Building Bazley's bound for ¹Ag, ³Bu and ¹Bu in Li₂H₂⁶⁺ (R × 2R rectangle, R = 1.25 bohr)

Two electrons move in the continuum around fixed nuclei: Li(1), H(1), Li(2) and H(2) go round a rectangle, whose side Li(1)–H(1) is R and whose side H(1)–Li(2) is 2R, where R = 1.25. In atomic units Ĥ = h₁ + h₂ + 1/r₁₂, with h = −∇²/2 − 3/r_Li(1) − 1/r_H(1) − 3/r_Li(2) − 1/r_H(2). Energies omit the nuclear repulsion, 2·3/1.25 + 2·3/2.5 + 1/2.795 + 9/2.795 ≈ 10.778. The point group is C2h, with Li(1) at (1.40, 0, 0), H(1) at (0.84, 1.12, 0), Li(2) at (−1.40, 0, 0) and H(2) at (−0.84, −1.12, 0). In each of the sectors ¹Ag (totally symmetric), ³Bu (transforming like x) and ¹Bu, the levels are E₀ ≤ E₁ ≤ …, with each multiplet counted once. Which configurations carry the lower bound on E₀?

Bounds are rounded outwards (lower ones down, upper ones up), and M's diagonal is rounded up with a margin. Gaps and percentages come from the printed numbers.

The states of h below −1.78 are counted by the eigenvalues above 1 of its Birman–Schwinger kernel. Expanding that in 1540 Sturmians, with a bound on the rest, shows that eigenvalue number 21 is at most 0.976, so there are only 20: 7×ag + 7×bu + 4×au + 2×bg. Gaussian orbitals |i⟩ approximate those, and bg + 2×ag + 3×bu + au more, marked °, allow for correlation. Bounds on their residuals prove h ≥ Σ eᵢ|i⟩⟨i| − 1.78(1 − P), where P projects on all 27. These are the main ones used below, with their radius about the centre of charge, their mean inverse distance from each kind of centre (which shows where they sit) and their e:

orbital | √⟨r²⟩ | ⟨1/r_Li(1)⟩ | ⟨1/r_H(1)⟩ | e
1ag | 1.46 | 1.65 | 0.62 | −6.818
1bu | 1.48 | 1.68 | 0.62 | −6.785
2ag | 1.32 | 0.77 | 0.79 | −4.070
2bu | 1.62 | 0.64 | 0.91 | −3.822
3ag | 1.8 | 0.65 | 0.76 | −3.311
4ag | 2.3 | 0.57 | 0.45 | −2.817
3bu | 2.5 | 0.60 | 0.46 | −2.737
4bu | 1.8 | 0.72 | 0.57 | −2.697
8ag° | 2.4 | 1.08 | 0.49 | −1.466
8bu° | 2.3 | 0.79 | 0.52 | −1.447
9bu° | 2.2 | 1.42 | 0.53 | −1.271

Without repulsion a configuration has its bare energy, the sum of its e. A state with an electron outside P is only known to lie above −6.818 − 1.78 = −8.598, a ceiling on every bound from these orbitals. Bazley's projection restores part of the repulsion: by Cauchy–Schwarz, 1/r₁₂ is at least the operator that is (Q r₁₂ Q)⁻¹ on a set Q of configurations and 0 elsewhere, so that replacement lowers every level. A bound is set either by an eigenvalue of the matrix inside Q or by something left outside. Q starts from the lowest configuration. Each later step adds the lowest one outside if that holds the bound down, and otherwise the one that gains most at that step. The first few give a certificate: with their bare energies D on a diagonal and a rounded matrix M ≥ Q r₁₂ Q, completing squares in D + M⁻¹ − x leaves as many negative ones as there are eigenvalues below x. That is done with the exact M⁻¹ and shown rounded, without terms under 0.0005, and rounding M and x can leave it a little below the table's row for the same configurations. The conclusions use each table's last row, and not these short certificates.

¹Ag has 9·10/2 (ag⊗ag) + 10·11/2 (bu⊗bu) + 5·6/2 (au⊗au) + 3·4/2 (bg⊗bg) = 121 configurations. From above, 256 correlated Gaussians give −13.2317, which leaves 0.4043 to recover from bare (1ag)².

added to Q | its bare energy | bound set by | E₀ ≥ | recovered
(1ag)² | −6.818 − 6.818 = −13.636 | (1bu)² | −13.570 | 16.3%
(1bu)² | −6.785 − 6.785 = −13.570 | Q's matrix | −13.245 | 96.7%
1ag 2ag | −6.818 − 4.070 = −10.888 | Q's matrix | −13.243 | 97.2%
1ag 4ag | −6.818 − 2.817 = −9.635 | Q's matrix | −13.241 | 97.7%
1ag 8ag° | −6.818 − 1.466 = −8.284 | Q's matrix | −13.240 | 97.9%
1ag 3ag | −6.818 − 3.311 = −10.129 | Q's matrix | −13.239 | 98.2%
1bu 3bu | −6.785 − 2.737 = −9.522 | Q's matrix | −13.238 | 98.4%
all 121 |  | Q's matrix | −13.236 | 98.9%

For the first three, with x = −13.243:

rows of M | rows of M⁻¹, to four decimals | diagonal of D + M⁻¹ − x
1.758  −1.023  0.047 | 0.8633  0.5087  0.0575 | 0.4703
−1.023  1.768  −0.283 | 0.5087  0.8800  0.1251 | 0.5530
0.047  −0.283  1.799 | 0.0575  0.1251  0.5740 | 2.9290

The quadratic form is about 2.929(v₃ + 0.020v₁ + 0.043v₂)² + 0.548(v₂ + 0.924v₁)² + 0.0012v₁². Outside Q nothing is below 1bu 2bu at −10.607, so E₀ ≥ −13.243. Ignoring everything outside Q, (1ag)² alone, with its own ⟨r₁₂⟩, would give the false −13.636 + 1/1.757 ≈ −13.067. Using only M's diagonal would give −13.067, which is 0.1647 above the upper bound.

³Bu has 9·10 (ag⊗bu) + 5·3 (au⊗bg) = 105 configurations. From above, 128 correlated Gaussians give −13.2307, which leaves 0.3723 to recover from bare 1ag 1bu.

added to Q | its bare energy | bound set by | E₀ ≥ | recovered
1ag 1bu | −6.818 − 6.785 = −13.603 | Q's matrix | −13.244 | 96.4%
1bu 2ag | −6.785 − 4.070 = −10.855 | Q's matrix | −13.241 | 97.2%
1ag 3bu | −6.818 − 2.737 = −9.555 | Q's matrix | −13.239 | 97.8%
1ag 8bu° | −6.818 − 1.447 = −8.265 | Q's matrix | −13.238 | 98.0%
1bu 3ag | −6.785 − 3.311 = −10.096 | Q's matrix | −13.237 | 98.3%
1bu 4ag | −6.785 − 2.817 = −9.602 | Q's matrix | −13.237 | 98.3%
1ag 4bu | −6.818 − 2.697 = −9.515 | Q's matrix | −13.236 | 98.6%
all 105 |  | Q's matrix | −13.235 | 98.8%

For the first three, with x = −13.24:

rows of M | rows of M⁻¹, to four decimals | diagonal of D + M⁻¹ − x
2.785  −0.230  −0.220 | 0.3648  0.0422  0.0285 | 0.0018
−0.230  1.891  0.141 | 0.0422  0.5359  −0.0254 | 2.9209
−0.220  0.141  2.604 | 0.0285  −0.0254  0.3878 | 4.0728

The quadratic form is about 4.073(v₃ + 0.007v₁ − 0.006v₂)² + 2.921(v₂ + 0.015v₁)² + 0.0010v₁². Outside Q nothing is below 1ag 2bu at −10.640, so E₀ ≥ −13.24, against the table's −13.239.

¹Bu has 9·10 (ag⊗bu) + 5·3 (au⊗bg) = 105 configurations. From above, 256 correlated Gaussians give −11.9095, which leaves 1.6935 to recover from bare 1ag 1bu.

added to Q | its bare energy | bound set by | E₀ ≥ | recovered
1ag 1bu | −6.818 − 6.785 = −13.603 | Q's matrix | −12.251 | 79.8%
1bu 2ag | −6.785 − 4.070 = −10.855 | Q's matrix | −12.230 | 81.1%
1ag 4bu | −6.818 − 2.697 = −9.515 | Q's matrix | −12.217 | 81.8%
1ag 9bu° | −6.818 − 1.271 = −8.089 | Q's matrix | −12.203 | 82.7%
1bu 8ag° | −6.785 − 1.466 = −8.251 | Q's matrix | −12.190 | 83.4%
1bu 4ag | −6.785 − 2.817 = −9.602 | Q's matrix | −12.176 | 84.3%
1ag 3bu | −6.818 − 2.737 = −9.555 | Q's matrix | −12.160 | 85.2%
all 105 |  | Q's matrix | −12.093 | 89.2%

For the first three, with x = −12.218:

rows of M | rows of M⁻¹, to four decimals | diagonal of D + M⁻¹ − x
0.740  −0.170  −0.101 | 1.4004  0.1555  0.0978 | 0.0154
−0.170  1.790  −0.412 | 0.1555  0.6023  0.1255 | 1.9653
−0.101  −0.412  2.102 | 0.0978  0.1255  0.5050 | 3.2080

The quadratic form is about 3.208(v₃ + 0.030v₁ + 0.039v₂)² + 1.960(v₂ + 0.077v₁)² + 0.0007v₁². Outside Q nothing is below 1ag 2bu at −10.640, so E₀ ≥ −12.218, against the table's −12.217.

Taking out of the full Q every configuration with an orbital of one symmetry lowers the bounds by:

orbitals | ¹Ag | ³Bu | ¹Bu
ag | 0.400 (to bare (1ag)²) | 0.368 (to bare 1ag 1bu) | 1.510 (to bare 1ag 1bu)
bu | 0.334 (to bare (1bu)²) | 0.368 (to bare 1ag 1bu) | 1.510 (to bare 1ag 1bu)
au | under 0.001 | under 0.001 | 0.015
bg | under 0.001 | under 0.001 | 0.015

The full bounds took 26 s. In the vector that attains each (uncertified), the slack comes from the projected repulsion and from replacing h by e. Those two parts reach from the unrounded bound up to that vector's own true energy, and so need not add up to the gap to the Gaussians' upper bound. That gap is also given relative to the ionization energy (the ion's ground energy, from a separate trial function, less this level's upper bound: −6.816 + 13.231 = 6.415 for ¹Ag, −6.816 + 13.230 = 6.414 for ³Bu, −6.816 + 11.909 = 5.093 for ¹Bu).

sector | leading weights | true − projected repulsion | ⟨h₁ + h₂⟩ − bare | gap
¹Ag | (1ag)² 0.530, (1bu)² 0.469, 1ag 2ag 0.00017 | 0.3692 − 0.3686 = 0.0006 | 0.0030 | 0.0043 (0.067%)
³Bu | 1ag 1bu 0.999, 1bu 2ag 0.00020 | 0.3682 − 0.3676 = 0.0006 | 0.0030 | 0.0043 (0.067%)
¹Bu | 1ag 1bu 0.983, 1bu 2ag 0.0082 | 1.6639 − 1.4483 = 0.2156 | 0.0071 | 0.1835 (3.6%)